A copper complex with 23 nuclei, in a field

An electron spin 1/2 has H = 200 Sᶻ + Σ A S·I (model values, MHz) with 1 × ⁶³Cu (I = 3/2, A = 50), 2 × ¹H (I = 1/2, A = 40), 8 × ¹⁴N (I = 1, A = 8), 8 × ¹⁴N (I = 1, A = 2) and 4 × ¹H (I = 1/2, A = −15). Bound the lowest energy E at M = Sᶻ + Σ Iᶻ = −15, 0 and 11.

Bounds are rounded outwards (lower ones down, upper ones up), and the pieces' minima and the coefficients in Hψ/ψ are rounded down. Gains and percentages come from the printed bounds.

A star of bonds has no sign problem, so by Perron–Frobenius each group's total spin K is maximal in the lowest state, K = (3/2, 1, 8, 8, 2). Give each a piece A S·K + βSᶻ − μm, with m = Sᶻ + Kᶻ. These sum to H − μM if Σβ = 200 + 4μ, and then E ≥ μM + the sum of their minima. Their lower Breit–Rabi levels are −A/4 − μm − ½√(A²(K+½)² + 2Aβm + β²), or AK/2 ± β/2 − μm in the stretched states m = ±(K+½). With μ = 0, β = (113, 87, 0, 0, 0) gives E ≥ −104.789 − 70.517 − 36.000 − 9.000 − 15.000 = −235.306 at every M.

Barta's bound is E ≥ min Hψ/ψ for any ψ > 0, with the off-diagonal elements made negative. View a group as 2K qubits with n up, and take ψ = Π zⁿ. To the diagonal energy, flip-flops add −Σ|A|z(2K − n)/2 with the electron up, and −Σ|A|n/(2z) with it down.

M = −15. The basis state Sᶻ = −1/2, Kᶻ = (3/2, 1, −7, −8, −2) gives E ≤ −(200 + 50×3/2 + 40×1 − 8×7 − 2×8 + 15×2)/2 = −136.5. With μ = −7 the minima are:
  A = 50, β = 44.8, at m = 1: −12.5 + 7 − ½√(100² + 4480 + 44.8²) ≥ −69.701
  A = 40, β = 42, at m = 1/2: −10 + 3.5 − ½√(60² + 1680 + 42²) ≥ −48.465
  A = 8, β = 95, at m = −15/2: −2 − 52.5 − ½√(68² − 11400 + 95²) ≥ −78.212
  A = 2, β = 11.7, at m = −17/2 (stretched): 8 − 5.85 − 59.5 ≥ −57.350
  A = −15, β = −21.5, at m = −3/2: 3.75 − 10.5 − ½√(37.5² − 967.5 + 21.5²) ≥ −21.759
So E ≥ −69.701 − 48.465 − 78.212 − 57.350 − 21.759 + 105 = −170.487. With z = (1.6, 1.6, 0.39, 0.075, 1), Hψ/ψ is at least:
  electron up, Σn = 5: −222.66 + 65n₁ + 52n₂ + 5.56n₃ + 1.075n₄, least at (0, 0, 0, 1, 4): −221.585
  electron down, Σn = 6: −17.5 − 40.625n₁ − 32.5n₂ − 14.257n₃ − 14.334n₄, least at (3, 2, 0, 1, 0): −218.709
So E ≥ −221.585 by Barta. Diagonalizing 260 states certifies [−150.20, −150.19], with ⟨Kᶻ⟩ ≈ (1.32, 0.87, −6.83, −7.98, −1.95).

M = 0. The basis state Sᶻ = −1/2, Kᶻ = (3/2, 1, 8, −8, −2) gives E ≤ −(200 + 50×3/2 + 40×1 + 8×8 − 2×8 + 15×2)/2 = −196.5. With μ = −1.4 the minima are:
  A = 50, β = 77, at m = 1: −12.5 + 1.4 − ½√(100² + 7700 + 77²) ≥ −87.959
  A = 40, β = 62.4, at m = 1/2: −10 + 0.7 − ½√(60² + 2496 + 62.4²) ≥ −59.275
  A = 8, β = 32, at m = 11/2: −2 + 7.7 − ½√(68² + 2816 + 32²) ≥ −40.300
  A = 2, β = 29, at m = −13/2: −0.5 − 9.1 − ½√(17² − 754 + 29²) ≥ −19.296
  A = −15, β = −6, at m = −5/2 (stretched): −15 + 3 − 3.5 ≥ −15.500
So E ≥ −87.959 − 59.275 − 40.300 − 19.296 − 15.500 = −222.33. With z = (1.7, 1.7, 1.7, 1, 1), Hψ/ψ is at least:
  electron up, Σn = 20: −332.8 + 67.5n₁ + 54n₂ + 10.8n₃ + 2n₄, least at (0, 0, 0, 16, 4): −300.8
  electron down, Σn = 21: −17.5 − 39.706n₁ − 31.765n₂ − 6.353n₃ − 2n₄, least at (3, 2, 16, 0, 0): −301.796
So E ≥ −301.796 by Barta. Diagonalizing 1844 states certifies [−204.5167, −204.5166], with ⟨Kᶻ⟩ ≈ (1.48, 0.99, 7.97, −7.98, −1.98).

M = 11. The basis state Sᶻ = −1/2, Kᶻ = (3/2, 1, 8, 3, −2) gives E ≤ −(200 + 50×3/2 + 40×1 + 8×8 + 2×3 + 15×2)/2 = −207.5. With μ = −0.7 the minima are:
  A = 50, β = 92, at m = 1: −12.5 + 0.7 − ½√(100² + 9200 + 92²) ≥ −94.963
  A = 40, β = 73, at m = 1/2: −10 + 0.35 − ½√(60² + 2920 + 73²) ≥ −64.077
  A = 8, β = 14, at m = 15/2: −2 + 5.25 − ½√(68² + 1680 + 14²) ≥ −37.062
  A = 2, β = 21.2, at m = 5/2: −0.5 + 1.75 − ½√(17² + 212 + 21.2²) ≥ −14.165
  A = −15, β = −3, at m = −5/2 (stretched): −15 + 1.5 − 1.75 ≥ −15.250
So E ≥ −94.963 − 64.077 − 37.062 − 14.165 − 15.250 − 7.7 = −233.217. With z = (2.15, 2.15, 3.91, 18.6, 1), Hψ/ψ is at least:
  electron up, Σn = 31: −807.59 + 78.75n₁ + 63n₂ + 19.64n₃ + 19.6n₄, least at (0, 0, 11, 16, 4): −277.95
  electron down, Σn = 32: −17.5 − 36.628n₁ − 29.303n₂ − 5.024n₃ − 1.054n₄, least at (3, 2, 16, 11, 0): −277.968
So E ≥ −277.968 by Barta. Diagonalizing 720 states certifies [−215.348, −215.347], with ⟨Kᶻ⟩ ≈ (1.48, 0.99, 7.95, 3.05, −1.98).

Each bound's distance from the upper end of E's enclosure, relative to that end's gain below the basis state. The last two bounds optimize a log ψ that is quadratic in the n's:
M | gain | pieces | Barta | quadratic, lower | quadratic, upper
−15 | 13.69 | 148% | 522% | −153.66 (25%) | −149.95 (1.8%)
0 | 8.0166 | 222% | 1213% | −207.65 (39%) | −204.5097 (0.086%)
11 | 7.847 | 228% | 798% | −218.31 (38%) | −215.332 (0.19%)